A bulk donor with Rashba coupling, in a Zeeman field

In effective atomic units, H = ½p² + (σ_xp_y − σ_yp_x) − 0.2σ_z − 1/r, with Pauli matrices σ. Enclose E, the lowest level with J_z = L_z + σ_z/2 = −1/2 and odd parity in z, in the 3D continuum.

Bounds, including intermediate ones, are rounded outwards (lower ones down, upper ones up). Gaps and percentages come from the printed numbers.

Without the attraction, H₀ has the lowest band ½p² − √(p_y² + p_x² + 0.2²). At its minimum the spin makes an angle with the field whose cosine is 0.2, and the energy is E₀ = −1²/2 − 0.2²/2 = −0.52.

Absorbing the coupling into a matrix gauge field costs at most (1 + 1)/2, so the diamagnetic inequality in z > 0 gives E ≥ −0.125 − 1 − 0.2 = −1.325. Giving 0.165p² to the attraction puts its lowest level in this sector, n = 2, at −0.125/0.33. Then the band of H₀ − 0.165p² starts at −1²/1.34 − 0.67·0.2²/2 ≥ −0.7597. Together, E ≥ −1.1385. From above, the trial function r e^(−λr) with nℓ, m, spin = 2p, 0, ↓ has ⟨H⟩ = 0.5λ² − 0.5λ + 0.2, and λ = 0.5 gives E ≤ 0.075.

To prove E ≥ ε, show that H − ε has no negative eigenvalue. For a share t of the kinetic energy, write H − ε = [t(p² + λ²)/2 − 1/r] + W. The bracket is diagonal in the Sturmians, which are Coulomb functions with the common exponent λ and ⟨1/r⟩ = 1. Its entries are tλn − 1, with n = radial nodes + ℓ + 1, so only the first few are negative. If W ≥ 0, then W ≥ WP(PWP)⁻¹PW for any projector P (Aronszajn), and with P on a few Sturmians that leaves a finite matrix. For one function φ, with w = ⟨s, Wφ⟩ on each Sturmian s, the determinant changes sign, so that one negative eigenvalue is lifted, if ⟨φ, Wφ⟩ + Σw²/(tλn − 1) < 0. Sturmians left out of a table have w = 0.

Take t = 0.29, λ = 1.3 and ε = −0.97. Then the band of H₀ − 0.145p² starts at −1²/1.42 − 0.71·0.2²/2 ≥ −0.71843. That is at least ε + tλ²/2 = −0.72495, so W ≥ 0. For the single Sturmian φ with nℓ, m, spin = 2p, 0, ↓,
  Wφ = [1.846/r + 0.125 + (σ_xp_y − σ_yp_x) − 0.2σ_z]φ.
The table has each operator's element between s and φ at λ = 1. By scaling, w is their sum with the weights 0.125/1.3 ≈ 0.096154, 1 and −0.2/1.3 ≈ −0.15385, plus 1.846 for s = φ.
s (nℓ, m, spin) | overlap | σ_xp_y − σ_yp_x | σ_z | w | tλn − 1 | w²/(tλn − 1)
2p, 0, ↓ | 2 | 0 | −2 | 2.346 | −0.246 | −22.37
3p, 0, ↓ | −1 | 0 | 1 | −0.2500 | 0.131 | 0.4771
3d, −1, ↑ | 0 | −√2 | 0 | −1.414 | 0.131 | 15.26
The last column and ⟨φ, Wφ⟩ = 2.346 add up to −4.3 < 0. That lifts the bracket's only negative entry, so E ≥ −0.97.

Now P takes all Sturmians with n ≤ N. The upper bound is Rayleigh–Ritz's in the same shells, with its own λ, and both are checked in interval arithmetic.
N | functions | λ | t | lower | upper | gap/binding | seconds, given λ
2 | 1 | 1.4 | 0.27 | −0.97 | 0.08 | 5.6 | 0.01
3 | 3 | 1.3 | 0.24 | −0.88 | −0.51 | 2.0 | 0.009
4 | 6 | 1.2 | 0.21 | −0.800 | −0.610 | 1.0 | 0.01
6 | 15 | 1.2 | 0.167 | −0.738 | −0.687 | 0.27 | 0.01
8 | 28 | 1.2 | 0.15 | −0.7155 | −0.7042 | 0.060 | 0.01
11 | 55 | 1.2 | 0.147 | −0.70916 | −0.70832 | 0.0045 | 0.02
15 | 105 | 1.2 | 0.146 | −0.7086988 | −0.7086800 | 1.0e-4 | 0.04
21 | 210 | 1.2 | 0.14 | −0.708689253 | −0.708689201 | 2.8e-7 | 0.08
The binding energy obeys 0.188689201 ≤ E₀ − E ≤ 0.188689253, and relative gaps use its lower end. The earlier lower bounds fall short of the best upper one by 327% (diamagnetic inequality), 228% (shared kinetic energy) and 138% (one-function projection).

Perturbation theory from −1/8 adds 0.2 at first order, and −1 (ℓ = 2) at second order. Its total, −0.925, is below the best lower bound by 115% of the binding energy.

Keeping only the lowest angular momenta, at N = 15 and the same λ, with t searched afresh:
max ℓ | its weight in ψ at N = 21 (uncertified) | lower | upper
1 | 0.1680 | −0.97 | 0.08
2 | 0.3679 | −0.88 | −0.52
3 | 0.1719 | −0.800 | −0.620
4 | 0.1669 | −0.764 | −0.672
5 | 0.0575 | −0.737 | −0.691

The best Ritz function's moments (uncertified), with the first trial's in brackets, are ⟨1/r⟩ ≈ 0.338 (0.250), ⟨r⟩ ≈ 3.67 (5.00), ⟨σ_xp_y − σ_yp_x⟩ ≈ −1.01 (0) and ⟨σ_z⟩ ≈ 0.174 (−1.00).

Other levels, bounded the same way:
sector | level | lower | upper | level − E ≥ | ≤
J_z = 1/2, even in z | 1 | −1.29025 | −1.29022 | −0.58157 | −0.58153
J_z = −1/2, even in z | 1 | −1.18965 | −1.18959 | −0.48097 | −0.48090
J_z = 3/2, even in z | 1 | −0.88442 | −0.88441 | −0.17574 | −0.17572

The sector's lowest level of H + gσ_z is concave in g, and its slope is the mean ⟨σ_z⟩. So the chords between lower bounds at ±g and E ≤ −0.708689201 enclose that mean.
g | lower at g | lower at −g | mean ≥ | ≤
0.06 | −0.700103496 | −0.720957099 | 0.143 | 0.205
0.006 | −0.707664317 | −0.709751014 | 0.1708 | 0.1770
0.0006 | −0.708585101 | −0.708793772 | 0.17350 | 0.17429